Bottom of the lowest band, from local energies, in a hexagonal lattice with plane group p3

A particle in the infinite continuum has H = −∇² + V, where

V = −0.1 C₁ + 0.1 C₂
C₁ = sin x − sin y − sin(x − y)
C₂ = sin(2x − y) − sin(x − 2y) − sin(x + y)

The coordinates are the phases bᵢ·r of the cell's reciprocal basis, so ∇² = ∂x² + ∂x∂y + ∂y², with energies in units of ħ²b₁²/2m. Reciprocal vectors G = (h, j) have integer entries, and |G|² = h² + hj + j². Bound the least energy E₀, which is measured from V's mean.

Bounds and percentage ranges are rounded outwards (lower limits down, upper ones up). Percentages come from the printed numbers.

Term by term V ≥ −(0.1×3 + 0.1×3) = −0.6, and subdividing the cell proves V ≥ v = −0.292. To improve on E₀ ≥ −0.292, write H = (∇ + ∇S)†·(∇ + ∇S) + ε, with S real and periodic. Here ε = V + ∇²S − |∇S|² is the local energy of exp(−S). The first term is nonnegative and annihilates exp(−S), so min ε ≤ E₀ ≤ max ε (Barta).

Build S from C₁ and C₂. Each symmetrized wave C below has −∇²C = tC, so its coefficient in ∇Cᵢ·∇Cⱼ is that in CᵢCⱼ times (tᵢ + tⱼ − t)/2.

wave | t | size at most
C₁ | 1 | 3
C₂ | 3 | 3
C₃ = cos x + cos y + cos(x − y) | 1 | 3
C₄ = cos(2x − y) + cos(x − 2y) + cos(x + y) | 3 | 3
C₅ = cos 2x + cos 2y + cos(2x − 2y) | 4 | 3
C₆ = cos(3x − y) + cos(2x − 3y) + cos(x + 2y) | 7 | 3
C₇ = cos(3x − 2y) + cos(2x + y) + cos(x − 3y) | 7 | 3
C₈ = cos 3x + cos 3y + cos(3x − 3y) | 9 | 3
C₉ = cos(4x − 2y) + cos(2x − 4y) + cos(2x + 2y) | 12 | 3

C₁² = 3/2 − C₃ + C₄ − (1/2) C₅, so |∇C₁|² = 3/2 − (1/2) C₃ − (1/2) C₄ + (1/2) C₅
C₁C₂ = −(1/2) C₆ + (1/2) C₇, so ∇C₁·∇C₂ = (3/4) C₆ − (3/4) C₇
C₂² = 3/2 − C₄ + C₈ − (1/2) C₉, so |∇C₂|² = 9/2 − (3/2) C₄ − (3/2) C₈ + (3/2) C₉

For S = s₁C₁ + s₂C₂, ε has mean −1.5 s₁² − 4.5 s₂², and its terms include C₁ times −0.1 − s₁ and C₂ times 0.1 − 3 s₂.

The coefficients −0.1 and 1/30 would make ∇²S cancel V. Tuned for a term-by-term estimate, S = −0.1 C₁ + 0.033 C₂ gives
ε = −0.0199005 + 0.001 C₂ + 0.005 C₃ + 0.0066335 C₄ − 0.005 C₅ + 0.00495 C₆ − 0.00495 C₇ + 0.0016335 C₈ − 0.0016335 C₉.
The waves add up to at most 0.09241 in size, so E₀ ≥ −0.1124.

Tuned for the true minimum, S = −0.088 C₁ + 0.031 C₂ gives
ε = −0.0159405 − 0.012 C₁ + 0.007 C₂ + 0.003872 C₃ + 0.0053135 C₄ − 0.003872 C₅ + 0.004092 C₆ − 0.004092 C₇ + 0.0014415 C₈ − 0.0014415 C₉.
At (0, π), ε ≈ −0.0425, and subdivision proves −0.0473 ≤ ε ≤ 0.032 everywhere.

Since min ε is concave in S, it can be maximized numerically, and then proved by subdivision. The listed waves join S in order of their terms' sizes in the last ε above. The shortfall is measured from the upper end of −0.01987 ≤ E₀ ≤ −0.01986, which Ritz's method and a Schur complement give in 457 fully symmetric functions (the ground state is positive, so it has that symmetry).

waves in S | rounded coefficients of C₁, C₂ | E₀ ≥ | relative shortfall | time
C₁ and C₂ | −0.088, 0.031 | −0.0472 | 138% | 34 ms
+ C₄, C₆ | −0.093, 0.032 | −0.0365 | 84% | 38 ms
+ C₃, C₅, C₇ | −0.099, 0.033 | −0.0261 | 31% | 77 ms
+ C₈, C₉ | −0.099, 0.033 | −0.0220 | 11% | 63 ms
+ 9 more from the previous row's ε | −0.099, 0.033 | −0.0216 | 8.8% | 0.1 s
+ 18 more from the previous row's ε | −0.099, 0.033 | −0.0212 | 6.7% | 0.5 s

Add one wave to C₁ and C₂ and optimize again, for six of the seven others. C₃ with a rounded coefficient of 0.011 gives E₀ ≥ −0.0372 (removing 37% of the shortfall), C₄ with 0.0031 gives −0.0417 (20%), C₅ with −0.00096 gives −0.0413 (22%), C₆ with 0.0012 gives −0.0413 (22%), C₇ with 0.00013 gives −0.0465 (2.6%) and C₈ with 0.00027 gives −0.0453 (6.9%).

Second-order perturbation theory gives −0.1²×(3/2)/1 − 0.1²×(3/2)/3 ≈ −0.02000, which is provably too low, by 0.65% to 0.71% of |E₀|.